Foreseeing from small pieces where a 2-RDM bound needs help: 8 electrons in 8 orbitals of 2-azabutadiene with its C1–C2 bond stretched to 1.50 Å

2-azabutadiene (C₃H₅N, SMILES C=CN=C, with its heavy atoms numbered from the left), with its C1–C2 bond stretched from 1.33 to 1.50 Å. Bond lengths in Å: N–C4 1.25; C4–H8 1.08. We keep 8 electrons in 8 localized RHF/6-31G orbitals, and freeze the other 22. Filled in the mean field: 1 = σ(C4–H8), 2 = σ(C1–C2), 3 = π(N–C4), 4 = π(C1–C2). Empty: 5 = π*(C1–C2), 6 = π*(N–C4), 7 = σ*(C1–C2), 8 = σ*(C4–H8).

H = Σ h_pq E_pq + ½ Σ (pq|rs)(E_pq E_rs − δ_qr E_ps), where E_pq = a_p†a_q + b_p†b_q, and a and b annihilate up and down electrons. Our bounds are for this finite model, defined by these rounded integrals, with h_pq = h_qp, (pq|rs) = (qp|rs) = (rs|pq) and all others zero. Repulsion integrals under 10 were replaced by their mean field. All energies are in millihartree.
h11 = −2776, h22 = −3170, h33 = −2624, h44 = −2445, h55 = −2297, h66 = −2338, h77 = −2193, h88 = −1872, h12 = 3, h13 = 5, h14 = 5, h18 = −220, h23 = 38, h26 = −5, h27 = 97, h34 = −37, h35 = 1, h36 = 1, h37 = −16, h45 = 124, h46 = −15, h56 = 14, h57 = −4, h67 = −60, h68 = 3, h78 = 3
(11|11) = 699, (11|22) = 162, (11|33) = 368, (11|44) = 160, (11|55) = 167, (11|66) = 414, (11|77) = 161, (11|88) = 645, (22|22) = 693, (22|33) = 242, (22|44) = 474, (22|55) = 484, (22|66) = 237, (22|77) = 639, (22|88) = 166, (33|33) = 491, (33|44) = 230, (33|55) = 254, (33|66) = 497, (33|77) = 243, (33|88) = 364, (44|44) = 421, (44|55) = 434, (44|66) = 225, (44|77) = 466, (44|88) = 163, (55|55) = 473, (55|66) = 249, (55|77) = 496, (55|88) = 170, (66|66) = 531, (66|77) = 238, (66|88) = 409, (77|77) = 637, (77|88) = 165, (88|88) = 644
(13|13) = 17, (16|16) = 28, (18|18) = 159, (24|24) = 55, (25|25) = 24, (27|27) = 151, (35|35) = 10, (36|36) = 154, (38|38) = 11, (45|45) = 135, (47|47) = 25, (57|57) = 37, (68|68) = 19
(11|26) = −13, (11|27) = −13, (11|34) = −17, (11|35) = 24, (11|36) = −102, (11|37) = −12, (11|45) = −19, (11|46) = 34, (22|18) = 22, (22|26) = 28, (22|27) = −10, (22|34) = 12, (22|35) = −27, (22|36) = 36, (22|37) = 17, (22|46) = −34, (33|18) = 73, (33|26) = −13, (33|27) = −31, (33|35) = 34, (33|36) = 47, (33|37) = −16, (33|45) = −43, (33|46) = 31, (33|56) = 22, (44|18) = 21, (44|26) = 14, (44|35) = −23, (44|36) = 31, (44|37) = 11, (44|46) = −28, (55|18) = 22, (55|26) = 14, (55|27) = −15, (55|34) = 14, (55|35) = −24, (55|36) = 46, (55|37) = 11, (55|45) = −18, (55|46) = −27, (66|18) = 92, (66|26) = −14, (66|27) = −29, (66|35) = 36, (66|36) = 20, (66|37) = −17, (66|45) = −39, (66|46) = 35, (66|56) = 19, (77|18) = 21, (77|26) = 25, (77|34) = 12, (77|35) = −28, (77|36) = 40, (77|37) = 17, (77|46) = −33, (88|18) = −11, (88|26) = −12, (88|27) = −14, (88|34) = −15, (88|35) = 23, (88|36) = −94, (88|37) = −12, (88|45) = −20, (88|46) = 33
(13|16) = −21, (13|38) = 11, (13|68) = −15, (16|38) = −15, (16|68) = 20, (18|36) = −34, (24|57) = 41, (25|47) = 24, (27|34) = −13, (27|36) = −12, (27|45) = 109, (27|56) = −18, (27|67) = 10, (34|36) = 20, (34|45) = −17, (36|45) = −14, (36|56) = 23, (36|67) = −11, (38|68) = −13, (45|56) = −21

We want to raise a lower bound on the energy E of the lowest singlet. In a large molecule, trying every condition would be too slow. Can small pieces of it, as in the method of increments, tell us which to add? The variational 2-RDM (two-electron reduced density matrix) lower bound, or bootstrap, is a semidefinite program. Its unknowns are the one- and two-body moments (expectation values), and it minimizes ⟨H⟩ under conditions that the true state meets. The moments that it finds, the minimizer, need not be those of any state. They can be taken real, and averaged over spin rotations. We start with the sum rules ⟨N⟩ = 8, ⟨E_pq N⟩ = 8⟨E_pq⟩ and ⟨S²⟩ = 0, and with ⟨O†O⟩ ≥ 0 for every O that removes two electrons (the P condition), adds two (Q) or moves one (G). At each step we try several further conditions, and keep the cheapest that gains at least nine tenths as much as the best.

For orbital 1, say, n1 = E11, m1 = 2 − n1, S1 is its spin, and z1, s1 and d1 project on zero, single and double occupation. A configuration lists the number of electrons in each orbital. The upper bound comes from a trial state, here the lowest singlet eigenvector, at −13436.037. Its main configurations, with their weights rounded down, are 22220000 89.0%, 22202000 3.8%, 22020200 3.8%, 21211010 1.1%, 02220002 0.69%, 20220020 0.44%. Numbers are computed in floating point unless they are called proved. Proved bounds are rounded outwards. Unproved energies and gains can be off by 1 in their last digit, as we round them so that they add up. Working uses the printed numbers, an expectation value given without working uses the unrounded moments, and a 0 may be a small number rounded.

We group each empty orbital with the filled one with which it has the largest exchange integral (pq|pq), which gives {1,8}, {2,7}, {3,6} and {4,5}. A piece is a few of these groups, with the other orbitals frozen at their mean-field occupations. P, Q and G are exact for two electrons or two holes, so the error starts with pairs of groups. We compare them with the lowest singlet of each such piece that has two to four empty orbitals.
piece | filled orbitals | largest integral that excites both | gap
{1,2,7,8} | σ(C4–H8) and σ(C1–C2) | none | 0.000
{1,3,6,8} | σ(C4–H8) and π(N–C4) | (18|36) = −34 | 1.794
{1,4,5,8} | σ(C4–H8) and π(C1–C2) | none | 0.000
{2,3,6,7} | σ(C1–C2) and π(N–C4) | (27|36) = −12 | 0.034
{2,4,5,7} | σ(C1–C2) and π(C1–C2) | (27|45) = 109 | 1.562
{3,4,5,6} | π(N–C4) and π(C1–C2) | (36|45) = −14 | 0.685
If these errors simply added, the whole bound's would be 4.075.

Step 1. P, Q and G give −13441.852, which leaves a gap of 5.815. We show a few of the moments, rounded, in units of 10⁻⁴. We mostly pick ones that differ a lot from the trial state's, or that a test below depends on.
moment | meaning | trial state | minimizer
z2 | σ(C1–C2) empty | 54 | 70
m1n6 | holes in σ(C4–H8) times electrons in π*(N–C4) | 41 | 126
m1n8 | holes in σ(C4–H8) times electrons in σ*(C4–H8) | 328 | 384
m4n6 | holes in π(C1–C2) times electrons in π*(N–C4) | 108 | 399
n5n6 | electrons in π*(C1–C2) times electrons in π*(N–C4) | 92 | 378
S2·S4 | spin correlation of σ(C1–C2) and π(C1–C2) | −57 | −70
E52E74 | electrons from σ(C1–C2) to π*(C1–C2) and from π(C1–C2) to σ*(C1–C2) | 38 | −81
Against the trial state, the minimizer changes the terms of H that move no electrons by +9.97. Among the others, it saves most on moving two electrons from σ(C1–C2) and π(C1–C2) to π*(C1–C2) and σ*(C1–C2) (−2.67), then a pair from σ(C1–C2) to σ*(C1–C2) (−1.92), then a pair from σ(C4–H8) to σ*(C4–H8) (−1.78).
With K = n5 + n6 + n7 + n8 electrons excited, ⟨K(K − 1)⟩/⟨K⟩ would be 1 for double excitations alone. It is 1.14 in the trial state and 1.70 in the minimizer, whose excitations come in larger bunches.

To find the numbered tests, we scan thousands of simple inequalities at the minimizer, and pick a few that it breaks, favouring short ones with a large estimated gain.

(1) An odd number of electrons in σ(C4–H8), π*(N–C4) and σ*(C4–H8) leaves a net spin. With Y = m1 − n6 − n8 + 1 and T = S1 − S6 − S8, Y + 2Tz is odd, so its square is at least 1, and averaging over rotations gives 3Y² + 4T² ≥ 3.
⟨Y²⟩ = ⟨1 + 3 m1 − n6 − n8 + 2 z1 + 2 d6 + 2 d8 − 2 m1n6 − 2 m1n8 + 2 n6n8⟩ = 10000 + 3(199) − 959 − 194 + 2(97) + 2(446) + 2(93) − 2(126) − 2(384) + 2(86) = 9868
⟨T²⟩ = ⟨¾ s1 + ¾ s6 + ¾ s8 − 2 S1·S6 − 2 S1·S8 + 2 S6·S8⟩ = ¾(5) + ¾(67) + ¾(8) − 2(7) − 2(−2) + 2(−11) = 28
⟨3Y² + 4T² − 3⟩ = 3(9868) + 4(28) − 30000 = −284, which is impossible. The trial state gives 9.9.

(2) The spin of σ(C1–C2) can't pair fully with π(C1–C2) and σ*(C1–C2) at once. They have spin j ≤ 1, and its product with a spin ½ is at least −(j + 1)/2. So S2·(S4 + S7) ≥ −s2.
⟨s2 + S2·S4 + S2·S7⟩ = 107 + (−70) + (−64) = −27, which is impossible. The trial state gives 1.6.

Erdahl's T1 condition is ⟨O†O + OO†⟩ ≥ 0 for any sum O of products of three annihilators. The three-body terms cancel. T2 is like T1, but for products of a creator followed by two annihilators. Braces limit O to some orbitals. Doublet or quartet limits O to that spin. We can ask that a few orbitals have a positive reduced density matrix, with only the electron numbers and spins that the other orbitals can complete. Its higher moments are new unknowns, shared with any other condition on those orbitals.
A condition's cost is its number of Lagrange multipliers: one for an equation or inequality, and r(r + 1)/2 for each spin block with r rows, which makes 6304 for P, Q and G. Its gain is the rise in the bound when we add it and solve again. Its gain in its piece is defined in the same way, for the piece made of its own orbitals, with the conditions kept so far that lie there.
condition | cost | gain in its piece | gain
T1 on {1,3,6,8} | 220 | 1.752 | 1.142
T1 on {2,4,5,7} | 220 | 1.105 | 0.665
quartet T2 on {1,2,7,8} | 300 | 0.000 | 0.002
quartet T2 on {2,3,6,7} | 300 | 0.032 | 0.019
density matrix of {1,4,5,8} | 945 | 0.000 | 0.124
density matrix of {3,4,5,6} | 945 | 0.685 | 1.061
We keep T1 on {1,3,6,8}, and the gap falls to 4.673.

Step 2.
moment | meaning | trial state | minimizer
d7 | σ*(C1–C2) doubly occupied | 55 | 71
d8 | σ*(C4–H8) doubly occupied | 78 | 81
m1n7 | holes in σ(C4–H8) times electrons in σ*(C1–C2) | 4 | 218
m4n6 | holes in π(C1–C2) times electrons in π*(N–C4) | 108 | 406
E52E74 | electrons from σ(C1–C2) to π*(C1–C2) and from π(C1–C2) to σ*(C1–C2) | 38 | −58
⟨K(K − 1)⟩/⟨K⟩ is 1.83, against 1.14 in the trial state.

The negative eigenvalues of the whole T1 matrix, over spin orbitals, add up to −2611 in those units, with most weight on products of the orbitals 346 (6%), 356 (6%), 456 (5%) and 345 (4%). Those of T2 add up to −12004, led by 5†36 (2%), 5†45 (2%), 4†36 (2%) and 3†36 (2%).

(3) The spin of σ*(C1–C2) can't pair fully with σ(C1–C2) and π*(C1–C2) at once. They have spin j ≤ 1. So S7·(S2 + S5) ≥ −s7.
⟨s7 + S2·S7 + S5·S7⟩ = 111 + (−64) + (−67) = −20, which is impossible. The trial state gives 2.9.

(4) W = S6·S8 − S3·S8 vanishes unless σ*(C4–H8) has an unpaired electron. If only orbital 6 has one too, W ≥ −¾, and if only 3 has, W ≥ −¼. If both have, W is 0 in the quartet and ±½√3 in the doublets. So, rounding down, W ≥ −⅞ s8.
⟨⅞ s8 + S6·S8 − S3·S8⟩ = ⅞(17) + (−16) − 4 ≈ −5.1, which is impossible. The trial state gives 1.3.

T2′ extends T2 by letting each of its two squares add its own single annihilators, on any of the same orbitals, to O.
condition | cost | gain in its piece | gain
T1 on {1,4,5,8} | 220 | 0.000 | 0.060
T1 on {2,3,6,7} | 220 | 0.032 | 0.160
quartet T2 on {3,4,5,6} | 300 | 0.630 | 0.814
density matrix of {2,4,5,7} | 945 | 1.562 | 1.263
density matrix of {3,4,5,6} | 945 | 0.685 | 1.151
T1 on {1,2,3,6,7,8} | 2695 | 0.158 | 0.317
T2′ on {1,2,7,8} | 2928 | 0.000 | 0.009
T2′ on {1,3,6,8} | 2928 | 0.041 | 0.502
We keep the density matrix of {2,4,5,7}, and the gap falls to 3.410.

Step 3.
moment | meaning | trial state | minimizer
d8 | σ*(C4–H8) doubly occupied | 78 | 80
m1m2 | holes in σ(C4–H8) times holes in σ(C1–C2) | 4 | 232
m2n8 | holes in σ(C1–C2) times electrons in σ*(C4–H8) | 4 | 233
S6·S8 | spin correlation of π*(N–C4) and σ*(C4–H8) | −12 | −16
E72E54 | electrons from σ(C1–C2) to σ*(C1–C2) and from π(C1–C2) to π*(C1–C2) | −1879 | −1957
⟨K(K − 1)⟩/⟨K⟩ is 1.76, against 1.14 in the trial state.

(5) The spin of π*(N–C4) can couple to σ*(C4–H8) only while that holds one electron, and S6·S8 is −¾ in a singlet and ¼ in a triplet. So S6·S8 ≥ −¾ s8.
⟨¾ s8 + S6·S8⟩ = ¾(18) + (−16) = −2.5, which is impossible. The trial state gives 0.6.

From here on, if no candidate gains much, we also try T2′ on one or two pieces of three groups, which we pick by an estimate on the whole molecule.
condition | cost | gain in its piece | gain
density matrix of {2,3,6,7} | 945 | 0.034 | 0.475
density matrix of {3,4,5,6} | 945 | 0.685 | 1.154
T1 on {2,3,4,5,6,7} | 2695 | 1.333 | 1.675
T2′ on {1,2,7,8} | 2928 | 0.000 | 0.012
T2′ on {1,4,5,8} | 2928 | 0.000 | 0.023
quartet T2 on {1,2,3,6,7,8} | 4095 | 0.163 | 0.318
We keep T1 on {2,3,4,5,6,7}, and the gap falls to 1.735.

Step 4.
moment | meaning | trial state | minimizer
z1 | σ(C4–H8) empty | 80 | 84
m1n5 | holes in σ(C4–H8) times electrons in π*(C1–C2) | 17 | 300
n5n8 | electrons in π*(C1–C2) times electrons in σ*(C4–H8) | 17 | 281
S1·S3 | spin correlation of σ(C4–H8) and π(N–C4) | −12 | −14
E72E54 | electrons from σ(C1–C2) to σ*(C1–C2) and from π(C1–C2) to π*(C1–C2) | −1879 | −1936
Against the trial state, the minimizer changes the terms of H that move no electrons by +3.94. Among the others, it saves most on moving two electrons from σ(C1–C2) and π(C1–C2) to π*(C1–C2) and σ*(C1–C2) (−1.39), then a pair from σ(C1–C2) to σ*(C1–C2) (−0.61), then a pair from π(C1–C2) to π*(C1–C2) (−0.60).
⟨K(K − 1)⟩/⟨K⟩ is 1.60, against 1.14 in the trial state.

The negative eigenvalues of T1 add up to −1232, led by 155 (8%), 448 (7%), 248 (7%) and 157 (7%). Those of T2 add up to −5937, led by 4†15 (6%), 5†48 (6%), 5†45 (3%) and 2†15 (2%).

(6) An odd number of electrons in π(N–C4) leaves a net spin. With Y = m3 − 1 and T = 2 S1 + S3, Y + 2Tz is odd, so 3Y² + 4T² ≥ 3.
⟨Y²⟩ = ⟨1 − m3 + 2 z3⟩ = 10000 − 882 + 2(419) = 9956
⟨T²⟩ = ⟨3 s1 + ¾ s3 + 4 S1·S3⟩ = 3(16) + ¾(44) + 4(−14) = 25
⟨3Y² + 4T² − 3⟩ = 3(9956) + 4(25) − 30000 = −32, which is impossible. The trial state gives 10.1.

condition | cost | gain in its piece | gain
T1 on {2,3,6,7} | 220 | 0.032 | 0.000
quartet T2 on {3,4,5,6} | 300 | 0.630 | 0.000
density matrix of {3,4,5,6} | 945 | 0.685 | 0.163
T1 on {1,2,4,5,7,8} | 2695 | 0.000 | 0.017
T2′ on {1,2,7,8} | 2928 | 0.000 | 0.000
T2′ on {1,3,6,8} | 2928 | 0.041 | 0.277
T2′ on {1,4,5,8} | 2928 | 0.000 | 0.004
quartet T2 on {1,2,3,6,7,8} | 4095 | 0.163 | 0.197
T2′ on {2,3,4,5,6,7} | 30201 | 0.748 | 1.149
We keep T2′ on {2,3,4,5,6,7}, and the gap falls to 0.586.

At four of the four steps, a condition with the largest gain in its piece also gained most in the whole. These four additions cost 34061. Leaving out each addition in turn would lose 1.566, 0.007, 0.000 and 1.149. So T1 on {2,3,4,5,6,7} could now be dropped. For comparison, P, Q and G would leave 1.258 with all of T1 at a cost of 15792, or 0.149 with all of T2′ at a cost of 164856.

For the conditions that we kept, the Lagrange multipliers write H as a constant plus terms with nonnegative expectation values (a sum-of-squares certificate, too long to print). Rounding them and the trial state, checking in exact arithmetic and rounding the result outwards proves −13436.623 ≤ E ≤ −13436.036.
Evaluating the certificate in the trial state shows where the remaining gap is, rounded so as to add up: 0.031 in P, 0.030 in Q, 0.294 in G, 0.044 in T1 on {1,3,6,8}, 0.020 in the density matrix of {2,4,5,7} and 0.167 in T2′ on {2,3,4,5,6,7}. The other condition has under 0.001.